The best order of 8 unequal ions in a linear harmonic trap

8 classical particles move on the x axis: 7 of kind A (charge q = 1, trap energy 0.5x² + 0.1x) and 1 of kind B (charge q = 4, trap energy 2x² − 2x). A pair at distance r adds qq′/r. Find the order in the ground state, and enclose its energy E₀.

Bounds, including the cost of other orders, are rounded outwards (lower ones down, upper ones up), and the closest rival's energy down and its slack up. Percentages come from the printed bounds.

In a fixed order each pair energy is convex in x′ − x, so it lies above its tangent at trial positions, a constant force qq′/r². The particles then decouple. With G the net force on one from the others and the linear term, minimizing kx²/2 − Gx, where k = q, gives E ≥ E_trial − Σ (kx − G)²/(2k) for that whole order. Take AAAAAAAB at −2.96, −2.18, −1.53, −0.92, −0.34, 0.25, 0.87, 2.03. For each later particle, a row gives the distance, the pair energy and the force on that particle.
A₁ | 0.78, 1.2821, 1.6437 | 1.43, 0.6993, 0.489 | 2.04, 0.4902, 0.2403 | 2.62, 0.3817, 0.1457 | 3.21, 0.3115, 0.097 | 3.83, 0.2611, 0.0682 | 4.99, 0.8016, 0.1606
A₂ | 0.65, 1.5385, 2.3669 | 1.26, 0.7937, 0.6299 | 1.84, 0.5435, 0.2954 | 2.43, 0.4115, 0.1694 | 3.05, 0.3279, 0.1075 | 4.21, 0.9501, 0.2257
A₃ | 0.61, 1.6393, 2.6874 | 1.19, 0.8403, 0.7062 | 1.78, 0.5618, 0.3156 | 2.4, 0.4167, 0.1736 | 3.56, 1.1236, 0.3156
A₄ | 0.58, 1.7241, 2.9727 | 1.17, 0.8547, 0.7305 | 1.79, 0.5587, 0.3121 | 2.95, 1.3559, 0.4596
A₅ | 0.59, 1.6949, 2.8727 | 1.21, 0.8264, 0.683 | 2.37, 1.6878, 0.7121
A₆ | 0.62, 1.6129, 2.6015 | 1.78, 2.2472, 1.2625
A₇ | 1.16, 3.4483, 2.9727
particle | G | kx | slack
A₁ | −2.9445 | −2.96 | 0.00012
A₂ | −2.2511 | −2.18 | 0.0025
A₃ | −1.4425 | −1.53 | 0.0038
A₄ | −1.0173 | −0.92 | 0.0047
A₅ | −0.2478 | −0.34 | 0.0043
A₆ | 0.2212 | 0.25 | 0.00041
A₇ | 0.8732 | 0.87 | 5.1×10⁻⁶
B₈ | 8.1088 | 8.12 | 1.6×10⁻⁵
The rows' pair energies sum to 4.2275 + 4.5652 + 4.5817 + 4.4934 + 4.2091 + 3.8601 + 3.4483, and the trap adds 12.3190. The minimum for AAAAAAAB is therefore in [41.688, 41.705].

trial for AAAAAAAB | lower | upper | gap/E₀
equal spacing 0.7 from −3.05, matched to the equilibrium | 14 | 44 | 72%
equilibrium rounded to 0.1 | 38.5 | 41.9 | 8.2%
equilibrium rounded to 0.01 | 41.688 | 41.705 | 0.041%
equilibrium rounded to 0.001 | 41.70349 | 41.70370 | 0.00050%

The closest rival, AAAAAABA, taken at −2.93, −2.14, −1.48, −0.87, −0.27, 0.35, 1.47, 2.76, has the unbalanced forces 0.045, −0.069, −0.033, 0.057, 0.027, 0.015, −0.07, 0.029, so it can't go below its energy less its slack, 42.047 − 0.008 = 42.039. Certifying all 8 orders at their equilibria, in interval arithmetic, took 0.02 s.
rank | order | spacings | E, at least
1 | AAAAAAAB | 0.78, 0.66, 0.61, 0.59, 0.59, 0.62, 1.16 | 41.70368
2 | AAAAAABA | 0.78, 0.66, 0.61, 0.60, 0.62, 1.12, 1.30 | 42.047
3 | AAAAABAA | 0.79, 0.67, 0.63, 0.63, 1.10, 1.12, 0.80 | 42.72
4 | AAAABAAA | 0.80, 0.69, 0.66, 1.12, 1.03, 0.67, 0.77 | 43.67
5 | AAABAAAA | 0.82, 0.72, 1.16, 0.98, 0.61, 0.65, 0.76 | 44.87
6 | AABAAAAA | 0.86, 1.25, 0.96, 0.58, 0.59, 0.64, 0.76 | 46.34
7 | ABAAAAAA | 1.45, 0.96, 0.56, 0.56, 0.58, 0.63, 0.75 | 48.13
8 | BAAAAAAA | 0.97, 0.56, 0.54, 0.55, 0.58, 0.63, 0.75 | 50.36
The first equilibrium's energy is at most 41.70369. So 41.70368 ≤ E₀ ≤ 41.70369, and the ground state is AAAAAAAB. Any other order costs at least 0.34 more, about 0.82% of E₀.